Which orbitals give the best lower bound from a few operators: 4 electrons in 3 orbitals of [H···CH₃···H]⁻ with C 1.17 Å from H5 and 2.27 Å from H6

The reacting complex [H···CH₃···H]⁻, with C 1.17 Å from H5 and 2.27 Å from H6, in a straight line. We keep 4 electrons in 3 atom-centred combinations of RHF/cc-pVDZ orbitals, and freeze the other 8. They are 1 = sp(C→H5), 2 = s(H5), 3 = s(H6).

Let a_p and b_p remove an up and a down electron from orbital p, and E_pq = a_p†a_q + b_p†b_q. Then H = Σ h_pq E_pq + ½ Σ (pq|rs) (E_pq E_rs − δ_qr E_ps) is defined by these rounded integrals, with h_pq = h_qp and (pq|rs) = (qp|rs) = (rs|pq). Any others are set to zero. That can drop small repulsion integrals, apart from their mean field, which we add to h. With that and the rounding, this H is only a model of the active space. Energies are in millihartree.
h11 = −1072, h22 = −993, h33 = −819, h12 = −355, h13 = 43, h23 = −20
(11|11) = 751, (11|22) = 456, (11|33) = 218, (22|22) = 757, (22|33) = 151, (33|33) = 510
(12|12) = 15, (13|13) = 4
(11|12) = −2, (11|13) = 34, (11|23) = −7, (22|12) = 24, (22|13) = 17, (22|23) = −14, (33|12) = −10, (33|13) = −3, (33|23) = −5

E₀ is the lowest energy of this finite-basis H for N↑ = 2 up and N↓ = 2 down electrons. Write u_p = a_p†a_p and d_p = b_p†b_p for the occupations. ⟨H⟩ is linear in the moments, the expectation values of normal-ordered products, which make up the reduced density matrices (RDMs). As H is real, we can take the state to be real, so that a product and its adjoint have the same moment. We also average every state over exchanging up and down, so that ⟨d1⟩ = ⟨u1⟩ and so on. Minimizing ⟨H⟩ over all values of the moments that meet a chosen set of necessary conditions is a semidefinite program, and gives a lower bound (the variational 2-RDM method, or bootstrap).

The N-representability conditions that we impose are:
- Sum rules: ⟨(N↑ − 2)X⟩ = ⟨(N↓ − 2)X⟩ = 0, where X is 1, a_p†a_q or b_p†b_q.
- Box bounds: a product of occupations has a moment between 0 and 1, and any other moment is within ±0.5.
- ⟨A†A⟩ ≥ 0 for each single operator A that is a product of one or two creators or annihilators.
- The square O†O has ⟨O†O⟩ ≥ 0 for every real combination O of the operators in a chosen basis, so that their moment matrix ⟨A†B⟩ is positive semidefinite. It has a block for each way of changing N↑ and N↓, up to exchanging them: a†a (with b†b and 1), a†b, aa, ba, a†a†, a†b†, a and a†. Complete blocks give the P (pair), Q (hole pair) and G (particle–hole) conditions. With only two holes, Q alone would already be exact.

This H is small enough to diagonalize, so we do that first. To make a trial state, we take the main kets of the exact lowest state, and optimize and round their amplitudes. This trial state, which we don't normalize, gives an upper bound. In its kets, pq creates the singlet pair a_p†b_q† + a_q†b_p†, and pp creates a_p†b_p†.
ψ = 200|12 33⟩ + 168|22 33⟩ + 159|11 33⟩ + 44|11 23⟩ − 41|13 22⟩ + 7|11 22⟩
Its energy is U ≈ −2611.451, and its correlation energy, counted from the determinant of its most occupied natural orbitals, is 14.7. The orbitals hold 1.01, 1.05 and 1.95 electrons, each rounded separately. By the gap we mean U minus the lower bound, and by a gain or loss a rise or fall of the lower bound. We also solve with complete blocks beforehand, and use that bound and E₀ to judge our progress and decide when to stop.

We start with these operators in the basis:
Complete blocks: a†a†
The bound is then −3113.

A complete block is the same condition in any orbitals, but a few operators are not, and nor are the box bounds. We add up to 14 operators in these orbitals, and then start again in localized orbitals that span the same space. To set that budget, we made a first run in each set of orbitals, not shown here. Each could go past 14 operators while its gap was still large, but had to stop once it had 26 or more. They added 16 and 9 respectively. We took the smallest number, but at least 14. At each step we look for single operators or small groups that would rule out the current minimizer, and shortlist them, mainly by cheap estimates that use ψ. We try each candidate by solving again, and keep the one that raises the bound most per operator. Those that we show or work through are picked afterwards: the winner, and a sample that favours large gains and violations. Choices are made before rounding, and ties or very near ties are broken arbitrarily. Gains, losses and computed bounds follow from the rounded gaps, so a very small gain or loss shows as zero. Moments, matrix entries, weights and other diagnostics are each rounded from unrounded values, so they can disagree in the last digits, or show as zero when small. Numbers are computed in floating point unless they are called proved. Proved bounds are rounded outwards, and the windows between them come from the printed numbers, as do percentages. By the minimizer we mean the optimal moments, taken near their analytic centre if they aren't unique.

The dual solution is a certificate: it writes ⟨H⟩ as the bound plus nonnegative terms, such as weighted squares. A term's slack is its value in ψ, so the slacks add up to the gap and show where the bound, or ψ, falls short. In a tight certificate, an operator's square can therefore have a large weight only if the operator nearly annihilates ψ. A certificate's split into squares isn't unique, so squares that we quote in different places can come from different splits.

Step 1. The gap is 502. We try 22 candidates, and show 15.
Terms with most slack, taking at most one from each block: 148(0.5 + ⟨d1a1†a3⟩) has 64; the square of a2†b2† with weight 241 has 43; 108(0.5 + ⟨a1†a3⟩) has 42.
(a) The minimizer has ⟨u2a1†a3⟩ = −0.5 (−0.11 in ψ; coefficient 68 in ⟨H⟩, counting every term with this moment), ⟨u2⟩ = 0.5, ⟨u1u2⟩ = 0 and ⟨u2u3⟩ = 0.5. For O = a3†a2 − 0.6 a1†a2,
⟨O†O⟩ = [⟨u2⟩ − ⟨u2u3⟩] + 0.36[⟨u2⟩ − ⟨u1u2⟩] + 1.2⟨u2a1†a3⟩ = 0.00 + 0.18 − 0.60 = −0.42, against 0.069 in ψ.
Adding a1†a2 and a3†a2 would constrain ⟨u2a1†a3⟩, whose box-bound term has slack 42. They gain 119.
(b) The minimizer has ⟨a1†a3⟩ = −0.5 (−0.11 in ψ; coefficient 172 in ⟨H⟩), ⟨u1⟩ = 0.5, ⟨u3⟩ = 1, ⟨u1d3⟩ = 0.5, ⟨u3d3⟩ = 1 and ⟨d3a1†a3⟩ = 0. For O = a1†b3† − a3†b3†,
⟨O†O⟩ = [1 − ⟨u1⟩ − ⟨u3⟩ + ⟨u1d3⟩] + [1 − 2⟨u3⟩ + ⟨u3d3⟩] − 2[⟨d3a1†a3⟩ − ⟨a1†a3⟩] = 0.00 + 0.00 − 1.00 = −1.00, against 0.01 in ψ.
Adding a1†b3† and a3†b3† would constrain ⟨a1†a3⟩, whose box-bound term has slack 42. They gain 40.
(c) The minimizer has ⟨a1†b3†b1a3⟩ = −0.5 (0.01 in ψ; coefficient 8 in ⟨H⟩), ⟨d1a1†a3⟩ = −0.5 (−0.06 in ψ; coefficient 136 in ⟨H⟩) and ⟨u1d1⟩ = 0. For O = a3†b1 + a3†b3 − 0.7 a1†b1,
⟨O†O⟩ = [⟨u1⟩ − ⟨u1d3⟩] + [⟨u3⟩ − ⟨u3d3⟩] + 0.49[⟨u1⟩ − ⟨u1d1⟩] + 2[⟨a1†a3⟩ − ⟨d3a1†a3⟩] + 1.4⟨d1a1†a3⟩ + 1.4⟨a1†b3†b1a3⟩ = 0.00 + 0.00 + 0.25 − 1.00 − 0.70 − 0.70 = −2.15, against 0.11 in ψ.
Adding a1†b1, a3†b1 and a3†b3 would constrain ⟨d1a1†a3⟩, ⟨a1†a3⟩ and ⟨a1†b3†b1a3⟩, whose box-bound terms have slack 64 + 42 + 4 = 110. They gain 77.
Gains from other candidates: u2, a3†a1 and b3†b1 → 133; a3†a1, d2 and b3†b1 → 133; b1†b2 and b3†b2 → 119; a1†b1 and a2†b1 → 49; a1†b1 and a3†b1 → 70; a3†b1 and a3†b3 → 40; a2a1 and a3a2 → 119; b1a1 and b2a1 → 48; b1a1 and b1a2 → 48; a1†b3†, a3†b1† and a3†b3† → 44; a2†b1† and a2†b2† → 49; a1† and a3† → 119.
We keep a1†a2 and a3†a2. To see why a3†a2 and a1†a2 go together, note that a3†a2|11 23⟩ = a1†a2|12 33⟩. These kets have amplitudes 44 and 200 in ψ, so they cancel in a3†a2 − 0.22 a1†a2. Its square averages to 0.00014 in ψ, against 0.026 for a3†a2 alone. The new certificate has a1†a2 in the square of a3†a2 − 0.31 a1†a2, with weight 600.

Step 2. The gap is 383. We try 22 candidates, and show 8.
(a) The minimizer has ⟨d1a2†a3⟩ = 0.5 (0.05 in ψ; coefficient −28 in ⟨H⟩), ⟨u1⟩ = 0.5, ⟨u2⟩ = 0.55 and ⟨u2u3⟩ = 0.5. For O = a3†a2 − 0.6 d1,
⟨O†O⟩ = [⟨u2⟩ − ⟨u2u3⟩] + 0.36⟨u1⟩ − 1.2⟨d1a2†a3⟩ = 0.05 + 0.18 − 0.60 = −0.37, against 0.15 in ψ.
Adding d1 would constrain ⟨d1a1†a2⟩ and ⟨d1a2†a3⟩, whose box-bound terms have slack 27 + 4 = 31. It gains 3. The new minimizer satisfies this square mainly by moving ⟨d1a2†a3⟩ from 0.5 to 0.16.
(b) The minimizer has ⟨u1a2†a3⟩ = 0.5 (0.11 in ψ; coefficient −28 in ⟨H⟩). For O = a3†a2 − 0.6 u1,
⟨O†O⟩ = [⟨u2⟩ − ⟨u2u3⟩] + 0.36⟨u1⟩ − 1.2⟨u1a2†a3⟩ = 0.05 + 0.18 − 0.60 = −0.37, against 0.075 in ψ.
Adding u1 would constrain ⟨u1a2†a3⟩ and ⟨a1†a2⟩, whose box-bound terms have slack 29 + 14 = 43. It gains 47.
Gains from other candidates: the constant → 42; a1†b1, a3†b1 and a3†b3 → 78; a3†b1 and a3†b3 → 48; a1†b3†, a3†b1† and a3†b3† → 55; a1†b3† and a3†b3† → 51; a1†, a2† and a3† → 78.
We keep u1, which counts the up electrons in sp(C→H5). The operator u1 − a1†a2 takes an electron from the antibonding combination of sp(C→H5) and s(H5), φ1 − φ2 (where φ_p is orbital p), which holds only 0.04 up electrons. So its square averages to only 0.045 in ψ, against 0.50 for u1 alone. The new certificate has u1 in the square of u1 − 0.85 a1†a2 − 0.34 a3†a2, with weight 244, and its cross terms with u1 supply −414 of the coefficient −1420 of ⟨a1†a2⟩ in ⟨H⟩.

Step 3. The gap is 336. We try 24 candidates, and show 11.
Slack in each block or other part of the certificate, leaving out any that rounds to zero: box bounds 199, single operators 112, a†a 25.
Terms with most slack: the square of a2†b2† with weight 368 has 66; 80(0.5 − ⟨d3a1†a3⟩) has 49.
(a) The minimizer has ⟨d2a2†a3⟩ = 0.5 (0.06 in ψ; coefficient −56 in ⟨H⟩), ⟨u2⟩ = 0.60 and ⟨u2u3⟩ = 0.5. For O = a3†a2 − 0.6 d2,
⟨O†O⟩ = [⟨u2⟩ − ⟨u2u3⟩] + 0.36⟨u2⟩ − 1.2⟨d2a2†a3⟩ = 0.10 + 0.22 − 0.60 = −0.28, against 0.14 in ψ.
Adding d2 would constrain ⟨d2a2†a3⟩, whose box-bound term has slack 12. It gains 60.
(b) The minimizer has ⟨d1a1†a3⟩ = −0.5 (−0.06 in ψ; coefficient 136 in ⟨H⟩), ⟨u1⟩ = 0.5 and ⟨u1u3⟩ = 0.40. For O = b3†b1 + 0.7 u1,
⟨O†O⟩ = [⟨u1⟩ − ⟨u1u3⟩] + 0.49⟨u1⟩ + 1.4⟨d1a1†a3⟩ = 0.10 + 0.25 − 0.70 = −0.35, against 0.18 in ψ.
Adding b3†b1 would constrain ⟨d1a1†a3⟩, whose box-bound term has slack 30. It gains 36.
Gains from other candidates: a1†a3 → 31; b1†b2 → 30; b2†b1 → 31; b2†b3 → 0; b1a1 and b2a1 → 31; b1a1, b2a1 and b1a2 → 50; a1†b2† and a2†b2† → 49; a1†b3† and a3†b3† → 56; a3†b1† and a3†b3† → 56.
We keep d2, which counts the down electrons in s(H5). The new certificate has d2 in the square of a1†a2 − 0.85 u1 − 0.35 a3†a2 + 0.06 d2, with weight 800, and its cross terms with d2 supply −36 of the coefficient −56 of ⟨d2a2†a3⟩ in ⟨H⟩.

Step 4. The gap is 276.4. We try 23 candidates, and show 12.
(a) The minimizer has ⟨d3a1†a3⟩ = 0.5 (−0.11 in ψ; coefficient −12 in ⟨H⟩), ⟨a1†b3†b1a3⟩ = −0.5 (0.01 in ψ; coefficient 8 in ⟨H⟩), ⟨u1⟩ = 0.53, ⟨u3⟩ = 0.89, ⟨u1d3⟩ = 0.5, ⟨u3d3⟩ = 0.79 and ⟨a1†a3⟩ = −0.23. For O = a3†b3† − 0.9 a1†b3† − 0.9 a3†b1†,
⟨O†O⟩ = [1 − 2⟨u3⟩ + ⟨u3d3⟩] + 1.62[1 − ⟨u1⟩ − ⟨u3⟩ + ⟨u1d3⟩] − 3.6[⟨d3a1†a3⟩ − ⟨a1†a3⟩] + 1.62⟨a1†b3†b1a3⟩ = 0.01 + 0.13 − 2.63 − 0.81 = −3.30, against 0.03 in ψ.
Adding a1†b3†, a3†b1† and a3†b3† would constrain ⟨d3a1†a3⟩ and ⟨a1†b3†b1a3⟩, whose box-bound terms have slack 49 + 4 = 53. They gain 60.3.
(b) The minimizer has ⟨d2a1†a2⟩ = 0.47 (0.25 in ψ; coefficient 96 in ⟨H⟩), ⟨u1d2⟩ = 0.5 (0.31 in ψ), ⟨u2⟩ = 0.58 and ⟨u1u2⟩ = 0.11. For O = d2 − 0.8 a2†a1 − 0.7 u1,
⟨O†O⟩ = ⟨u2⟩ + 0.64[⟨u1⟩ − ⟨u1u2⟩] + 0.49⟨u1⟩ − 1.6⟨d2a1†a2⟩ − 1.4⟨u1d2⟩ = 0.58 + 0.27 + 0.26 − 0.75 − 0.70 = −0.34, against 0.24 in ψ.
Adding a2†a1 gains 45.5.
Gains from other candidates: b1†b2 → 15.6; b1†b3 → 12.4; b2†b1 → 40.0; b3†b2 → 3.2; d3 → 4.4; a1†b2 and a2†b2 → 48.5; a1†b2 and a3†b2 → 27.7; a3†b1 and a3†b3 → 51.9; b2a1, b1a2 and b2a2 → 53.3; a1†b3† and a3†b3† → 56.5.
We keep a2†a1, which moves an electron from sp(C→H5) to s(H5).

Step 5. The gap is 230.9. We try 22 candidates, and show 7.
(a) The minimizer has ⟨u1u2⟩ = 0.14 (0.03 in ψ), ⟨d2a1†a2⟩ = 0.35 (0.25 in ψ; coefficient 96 in ⟨H⟩), ⟨u1⟩ = 0.56, ⟨u2⟩ = 0.58, ⟨u1d2⟩ = 0.40, ⟨u2d2⟩ = 0.18 and ⟨a1†a2⟩ = 0.50. For O = a2†a1 − 0.6 u2 − 0.6 d2 + 0.5 u1,
⟨O†O⟩ = [⟨u1⟩ − ⟨u1u2⟩] + 0.72⟨u2⟩ + 0.25⟨u1⟩ − 1.2⟨a1†a2⟩ − 1.2⟨d2a1†a2⟩ + 0.72⟨u2d2⟩ − 0.6⟨u1u2⟩ − 0.6⟨u1d2⟩ = 0.98 (diagonal) − 1.21 (cross terms) = −0.23, against 0.065 in ψ.
Adding u2 gains 87.4.
(b) The minimizer has ⟨a1†b2†b1a2⟩ = −0.5 (0.28 in ψ; coefficient 30 in ⟨H⟩) and ⟨d1a1†a2⟩ = 0.14. For O = a1†a2 + 0.8 b1†b2 − 0.7 u1,
⟨O†O⟩ = 1.64[⟨u2⟩ − ⟨u1u2⟩] + 0.49⟨u1⟩ + 1.6⟨a1†b2†b1a2⟩ − 1.4⟨a1†a2⟩ − 1.12⟨d1a1†a2⟩ = 0.72 + 0.27 − 0.80 − 0.70 − 0.16 = −0.67, against 0.58 in ψ.
Adding b1†b2 would constrain ⟨a1†b2†b1a2⟩ and ⟨a1†b1†b2a2⟩, whose box-bound terms have slack 24 + 21 = 45. It gains 28.8.
Gains from other candidates: d1 → 27.3; b1†b3 → 3.0; b2†b1 → 54.7; a1†b1 and a3†b1 → 45.4; a3†b1† and a3†b3† → 59.9.
We keep u2, which counts the up electrons in s(H5). The operator u2 − a2†a1 takes an electron from the antibonding combination of s(H5) and sp(C→H5), φ2 − φ1, which holds only 0.04 up electrons. So its square averages to only 0.045 in ψ, against 0.52 for u2 alone. The new certificate has u2 in the square of u1 − 0.74 a1†a2 + 0.58 a2†a1 − 0.43 u2 + …, with weight 713, and its cross terms with u2 supply −360 of the coefficient −1420 of ⟨a1†a2⟩ in ⟨H⟩.

In tables, O combines the new operators, and perhaps some already in the basis, so that its square has a negative average at the minimizer.

Step 6. The gap is 143.5. We try 22 candidates, and show 6.
Terms with most slack: 80(0.5 − ⟨d3a1†a3⟩) has 49; 68(0.5 + ⟨d1a1†a3⟩) has 30.
The off-diagonal moments that lower the minimizer's energy most, relative to ψ, are ⟨d1a1†a3⟩ = −0.5 (−0.06 in ψ; coefficient 136 in ⟨H⟩), ⟨a1†b2†b1a2⟩ = −0.5 (0.28 in ψ; coefficient 30 in ⟨H⟩) and ⟨a1†b1†b2a2⟩ = −0.5 (0.19 in ψ; coefficient 30 in ⟨H⟩).
add | O | ⟨O†O⟩ | in ψ | gain
a3†a1, b3†b1 | a3†a1 + b3†b1 | −0.91 | 0.076 | 78.4
b1†b2 | a1†a2 + 0.9 b1†b2 − 0.8 u1 | −0.75 | 0.62 | 38.4
b2†b1 | b2†b1 + 0.7 a2†a1 − 0.7 d2 + 0.6 a1†a2 | −1.2 | 0.65 | 35.1
b3†b1 | b3†b1 + 0.6 u1 | −0.38 | 0.13 | 73.0
d3 | a3†a2 − 0.6 a1†a2 + 0.5 d3 | −0.30 | 0.14 | 4.9
a1†b3†, a3†b3† | a1†b3† − a3†b3† | −1.3 | 0.01 | 50.9
We keep b3†b1, which moves an electron from sp(C→H5) to s(H6). Note that b3†b1|11 23⟩ = −d2|12 33⟩. These kets have amplitudes 44 and 200 in ψ, so they cancel in b3†b1 + 0.22 d2. Its square averages to 0.0014 in ψ, against 0.026 for b3†b1 alone. The new certificate has b3†b1 in the square of b3†b1 + 0.16 u1 + 0.14 d2 + 0.09 u2, with weight 462.

Steps 7 to 13, showing only what we keep:
step | gap | add | O | ⟨O†O⟩ | in ψ | gain
7 | 70.5 | b1†b2 | a1†a2 + 0.9 b1†b2 − 0.8 u1 | −0.75 | 0.62 | 40.5
8 | 30.0 | d3 | a3†a2 − 0.6 a1†a2 + 0.5 d3 | −0.30 | 0.14 | 14.2
9 | 15.79 | a3†a1 | a3†a1 + b3†b1 | −0.92 | 0.076 | 7.20
10 | 8.59 | a1†a3 | b3†b1 + 0.6 a1†a3 | −0.39 | 0.21 | 6.25
11 | 2.339 | b1†b3 | d3 − 0.6 u2 − 0.5 a1†a2 − 0.5 d2 − 0.4 b1†b2 − 0.2 b1†b3 | −0.0056 | 0.0092 | 0.364
12 | 1.975 | a2†a3 | a2†a3 − 0.9 u1 + 0.9 b1†b2 + 0.8 d2 + 0.7 a1†a3 − 0.7 u2 | −0.042 | 0.035 | 0.346
13 | 1.629 | b2†b1 | u1 + 0.9 a2†a1 − 0.8 a1†a2 − 0.7 u2 − 0.4 b2†b1 | −0.0063 | 0.0055 | 0.119

With 14 operators added, the bound is −2612.961 and the gap is 1.510.

The sum-of-squares certificate for the conditions that we chose, rounded to rational numbers and verified in exact arithmetic, proves E₀ ≥ −2612.962. These are some of its main squares:
weight | operator | slack
832 | u1 − 0.45 a1†a2 + 0.44 a2†a1 − 0.34 d2 + … | 0.13
521 | u2 − 0.59 d3 + 0.55 a1†a2 − 0.51 a2†a1 + … | 0.15
247 | a3†a1 − 0.8 a3†a2 + 0.17 a2†a1 + 0.11 a1†a2 + … | 0.06
The operator a1†a2 − u1 takes an electron from the antibonding combination of s(H5) and sp(C→H5), φ2 − φ1, which holds only 0.04 up electrons. So its square averages to only 0.045 in ψ, against 0.50 for a1†a2 alone.

With the trial state, we have proved −2612.962 ≤ E₀ ≤ −2611.451, a window of 1.511, or 10% of ψ's correlation energy. Our earlier diagonalization gave E₀ ≈ −2611.452, so the lower bound is off by 1.510 and the upper by 0.001.

Now take localized orbitals. In terms of the first set of orbitals χ, they are:
1 = σ(C–H5) ≈ 0.70χ1 + 0.72χ2
2 = s(H6) ≈ −0.12χ1 + 0.11χ2 + 0.99χ3
3 = σ*(C–H5) ≈ 0.71χ1 − 0.69χ2 + 0.16χ3
The integrals are rounded afresh, so E₀ may change a little:
h11 = −1387, h22 = −831, h33 = −666, h12 = 24, h13 = −47, h23 = 20
(11|11) = 643, (11|22) = 176, (11|33) = 587, (22|22) = 493, (22|33) = 207, (33|33) = 594
(12|12) = 3, (13|13) = 147, (23|23) = 14
(11|12) = 12, (11|13) = −16, (11|23) = −43, (22|12) = −11, (22|13) = 31, (22|23) = 49, (33|12) = 7, (33|13) = 18, (33|23) = −38
(12|13) = −16, (12|23) = −2, (13|23) = 6

As before, we first diagonalize H, solve with complete blocks, and make a trial state:
ψ = 500|11 22⟩ − 49|22 33⟩ − 4|11 33⟩ + 3|12 33⟩ + |13 22⟩
Its energy is U ≈ −2616.543, and its correlation energy, counted from its first ket, is 14.5. The orbitals hold 1.98, 2.00 and 0.02 electrons.

With the same starting basis, the bound is −3497.

Step 1. The gap is 880. We try 22 candidates, and show 11.
(a) The minimizer has ⟨d1a1†a3⟩ = 0.5 (0.00 in ψ; coefficient −64 in ⟨H⟩), ⟨a1†a3⟩ = −0.25 (0.00 in ψ; coefficient −188 in ⟨H⟩), ⟨a1†b3†b1a3⟩ = −0.5 (0.00 in ψ; coefficient 294 in ⟨H⟩), ⟨u1⟩ = 1, ⟨u3⟩ = 0, ⟨u1d1⟩ = 1 and ⟨u1d3⟩ = 0. For O = a1†b1† − 0.9 a1†b3† − 0.9 a3†b1†,
⟨O†O⟩ = [1 − 2⟨u1⟩ + ⟨u1d1⟩] + 1.62[1 − ⟨u1⟩ − ⟨u3⟩ + ⟨u1d3⟩] − 3.6[⟨d1a1†a3⟩ − ⟨a1†a3⟩] + 1.62⟨a1†b3†b1a3⟩ = 0.00 + 0.00 − 2.70 − 0.81 = −3.51, against 0.01 in ψ.
Adding a1†b1†, a1†b3† and a3†b1† would constrain ⟨a1†b3†b1a3⟩ and ⟨d1a1†a3⟩, whose box-bound terms have slack 147 + 46 = 193. They gain 237.
(b) The minimizer has ⟨d2a2†a3⟩ = −0.5 (0.00 in ψ; coefficient 196 in ⟨H⟩), ⟨a2†a3⟩ = 0.25 (0.00 in ψ; coefficient 80 in ⟨H⟩), ⟨u2⟩ = 1, ⟨u2d2⟩ = 1 and ⟨u2d3⟩ = 0. For O = a2†b2 − a2†b3,
⟨O†O⟩ = [⟨u2⟩ − ⟨u2d2⟩] + [⟨u3⟩ − ⟨u2d3⟩] − 2[⟨a2†a3⟩ − ⟨d2a2†a3⟩] = 0.00 + 0.00 − 1.50 = −1.50, against less than 0.01 in ψ.
Adding a2†b2 and a2†b3 would constrain ⟨d2a2†a3⟩, whose box-bound term has slack 91. They gain 257.
Gains from other candidates: a1†a3 and b1†b3 → 147; a2†a3, d1 and d2 → 184; a1†b3, a2†b2 and a2†b3 → 297; a2†b2, a2†b3 and a3†b3 → 279; b3a1 and b1a3 → 147; b3a1, b1a3 and b2a3 → 195; a1†b2† and a1†b3† → 91; a1†b3† and a3†b1† → 147; a2†b2† and a3†b2† → 257.
We keep a2†b2 and a2†b3. Since a2†b3 puts an electron into the nearly full s(H6), it nearly annihilates ψ, and its square averages to only 0.0001 there. The new certificate has a2†b3 in the square of a2†b3 − 0.56 a2†b2, with weight 326.

Step 2. The gap is 623. We try 22 candidates, and show 13.
Slack by part: box bounds 613, single operators 10.
Terms with most slack: 294(0.5 + ⟨a1†b3†b1a3⟩) has 147; 294(0.5 + ⟨a1†b1†b3a3⟩) has 118.
(a) The minimizer has ⟨a1†a2⟩ = −0.5 (0.00 in ψ; coefficient 96 in ⟨H⟩), ⟨u1⟩ = 1, ⟨u2⟩ = 1, ⟨u1d2⟩ = 1, ⟨u2d2⟩ = 1 and ⟨d2a1†a2⟩ = 0. For O = a2†b1 + a2†b2,
⟨O†O⟩ = [⟨u1⟩ − ⟨u1d2⟩] + [⟨u2⟩ − ⟨u2d2⟩] + 2[⟨a1†a2⟩ − ⟨d2a1†a2⟩] = 0.00 + 0.00 − 1.00 = −1.00, against less than 0.01 in ψ.
Adding a2†b1 would constrain ⟨d2a1†a3⟩ and ⟨a1†a2⟩, whose box-bound terms have slack 48 + 3 = 51. It gains 82.
(b) The minimizer has ⟨a1†b2†b3a2⟩ = 0.5 (0.00 in ψ; coefficient −8 in ⟨H⟩) and ⟨u1d3⟩ = 0. For O = a2†b2 + 0.4 a3†b1,
⟨O†O⟩ = [⟨u2⟩ − ⟨u2d2⟩] + 0.16[⟨u1⟩ − ⟨u1d3⟩] − 0.8⟨a1†b2†b3a2⟩ = 0.00 + 0.16 − 0.40 = −0.24, against 0.16 in ψ.
Adding a3†b1 would constrain ⟨a1†b2†b3a3⟩ and ⟨a1†b2†b3a2⟩, whose box-bound terms have slack 12 + 4 = 16. It gains 15.
(c) The minimizer has ⟨a1†b2†b1a2⟩ = −0.5 (0.00 in ψ; coefficient 6 in ⟨H⟩) and ⟨u1d1⟩ = 1. For O = a1†b1 − a2†b2,
⟨O†O⟩ = [⟨u1⟩ − ⟨u1d1⟩] + [⟨u2⟩ − ⟨u2d2⟩] + 2⟨a1†b2†b1a2⟩ = 0.00 + 0.00 − 1.00 = −1.00, against less than 0.01 in ψ.
Adding a1†b1 would constrain ⟨a1†b2†b1a3⟩ and ⟨a1†b2†b1a2⟩, whose box-bound terms have slack 32 + 3 = 35. It gains 35.
Gains from other candidates: a1†a3 and b1†b3 → 147; a1†b1, a1†b2 and a2†b1 → 176; a1†b1 and a2†b1 → 127; a1†b3 → 40; a1†b3 and a2†b1 → 118; a1†b3, a2†b1 and a3†b3 → 220; b3a1, b3a2 and b1a3 → 195; b3a1 and b1a3 → 147; a1†b1†, a1†b3† and a3†b1† → 237; a1†b3† and a3†b1† → 147.
We keep a2†b1, which moves an electron from σ(C–H5) to s(H6) and flips its spin. Since a2†b1 puts an electron into the nearly full s(H6), it nearly annihilates ψ, and its square averages to only 0.0001 there. The new certificate has a2†b1 in the square of a2†b1 − a2†b3 + 0.53 a2†b2, with weight 94, and its cross terms with a2†b1 supply all of the coefficient −188 of ⟨a1†a3⟩ in ⟨H⟩.

Step 3. The gap is 541. We try 22 candidates, and show 8.
(a) The minimizer has ⟨d3a1†a3⟩ = −0.5 (0.00 in ψ; coefficient 72 in ⟨H⟩) and ⟨a1†a3⟩ = −0.5 (0.00 in ψ; coefficient −188 in ⟨H⟩). For A = a1†b3, B = a3†b3, C = a1†b1 and D = a1†b2,
⟨A†A⟩ = ⟨u3⟩ − ⟨u1d3⟩ = 0
⟨A†B⟩ = −⟨d3a1†a3⟩ = 0.5, ⟨B†B⟩ = ⟨u3⟩ − ⟨u3d3⟩ = 0
⟨A†C⟩ = ⟨a1†a3⟩ − ⟨d1a1†a3⟩ = −0.5, ⟨B†C⟩ = −⟨a1†b3†b1a3⟩ = 0.5, ⟨C†C⟩ = ⟨u1⟩ − ⟨u1d1⟩ = 0
⟨A†D⟩ = ⟨a2†a3⟩ − ⟨d1a2†a3⟩ = −0.5, ⟨B†D⟩ = −⟨a1†b3†b2a3⟩ = 0.5, ⟨C†D⟩ = ⟨a1†a2⟩ − ⟨d1a1†a2⟩ = 0, ⟨D†D⟩ = ⟨u2⟩ − ⟨u1d2⟩ = 0
So O = A − B + 0.8C + 0.8D has ⟨O†O⟩ = −4.2, against 0.01 in ψ.
Adding a1†b1, a1†b2, a1†b3 and a3†b3 would constrain ⟨a1†b3†b1a3⟩, ⟨d3a1†a3⟩, ⟨a1†b1†b3a2⟩, ⟨a1†b2†b1a3⟩ and 12 more, whose box-bound terms have slack 147 + 68 + 32 + 32 + 89 = 368. They gain 378.
(b) The minimizer has ⟨a1†b3†b1a3⟩ = −0.5 (0.00 in ψ; coefficient 294 in ⟨H⟩), ⟨u1⟩ = 1, ⟨u3⟩ = 0 and ⟨u1d3⟩ = 0. For O = a1†b3† + a3†b1†,
⟨O†O⟩ = 2[1 − ⟨u1⟩ − ⟨u3⟩ + ⟨u1d3⟩] + 2⟨a1†b3†b1a3⟩ = 0.00 − 1.00 = −1.00, against less than 0.01 in ψ.
Adding a1†b3† and a3†b1† would constrain ⟨a1†b3†b1a3⟩, whose box-bound term has slack 147. They gain 147.
(c) The minimizer has ⟨a1†b1†b2a2⟩ = −0.5 (0.00 in ψ; coefficient 6 in ⟨H⟩), ⟨u2⟩ = 1 and ⟨u1d2⟩ = 1. For O = a1†b2 − a2†b1,
⟨O†O⟩ = [⟨u2⟩ − ⟨u1d2⟩] + [⟨u1⟩ − ⟨u1d2⟩] + 2⟨a1†b1†b2a2⟩ = 0.00 + 0.00 − 1.00 = −1.00, against 0.01 in ψ.
Adding a1†b2 would constrain ⟨d2a1†a2⟩, ⟨a1†b3†b2a2⟩ and ⟨a1†b1†b2a2⟩, whose box-bound terms have slack 14 + 4 + 3 = 21. It gains 49.
Gains from other candidates: a1†a3 and b1†b3 → 147; a1†b1 → 45; a1†b3 and a3†b3 → 138; a3†b1 → 17; b3a1 and b1a3 → 147.
We keep a1†b1, a1†b2, a1†b3 and a3†b3.

Steps 4 and 5, showing only what we keep:
step | gap | add | O | ⟨O†O⟩ | in ψ | gain
4 | 162.5 | a3†b1 | a1†b1 + a1†b3 − 0.7 a3†b1 | −0.91 | 0.36 | 148.4
5 | 14.07 | a3†b2 | a2†b3 − 0.4 a3†b2 | −0.24 | 0.15 | 13.95

With 9 operators added, the bound is −2616.661 and the gap is 0.118. We stop here, because little is left to gain in this way.

The sum-of-squares certificate for the conditions that we chose, rounded to rational numbers and verified in exact arithmetic, proves E₀ ≥ −2616.661. These are some of its main squares:
weight | operator | slack
1509 | a1†b3 − 0.1 a3†b1 + 0.05 a1†b1 + … | 0.001
938 | a2†b3 − 0.19 a2†b2 + 0.04 a1†b1 + … | 0.049
935 | a3†b3 − 0.16 a1†b1 + … | 0.011

With the trial state, we have proved −2616.661 ≤ E₀ ≤ −2616.542, a window of 0.119, or 0.82% of ψ's correlation energy. Our earlier diagonalization gave E₀ ≈ −2616.557, so the lower bound is off by 0.104 and the upper by 0.015.

Each set of orbitals has its own trial state, and complete blocks would leave them gaps of 0.001 and 0.015. So to compare them, we give how far each gap is above that:
operators added, at most | atom-centred orbitals | localized orbitals
0 | 502 | 880
3 | 336 | 541
6 | 143.5 | 541
8 | 30.0 | 14.05
11 | 2.338 | 0.103
14 | 1.509 | 0.103
The search in localized orbitals stopped at 9 operators, so its column can't improve beyond that.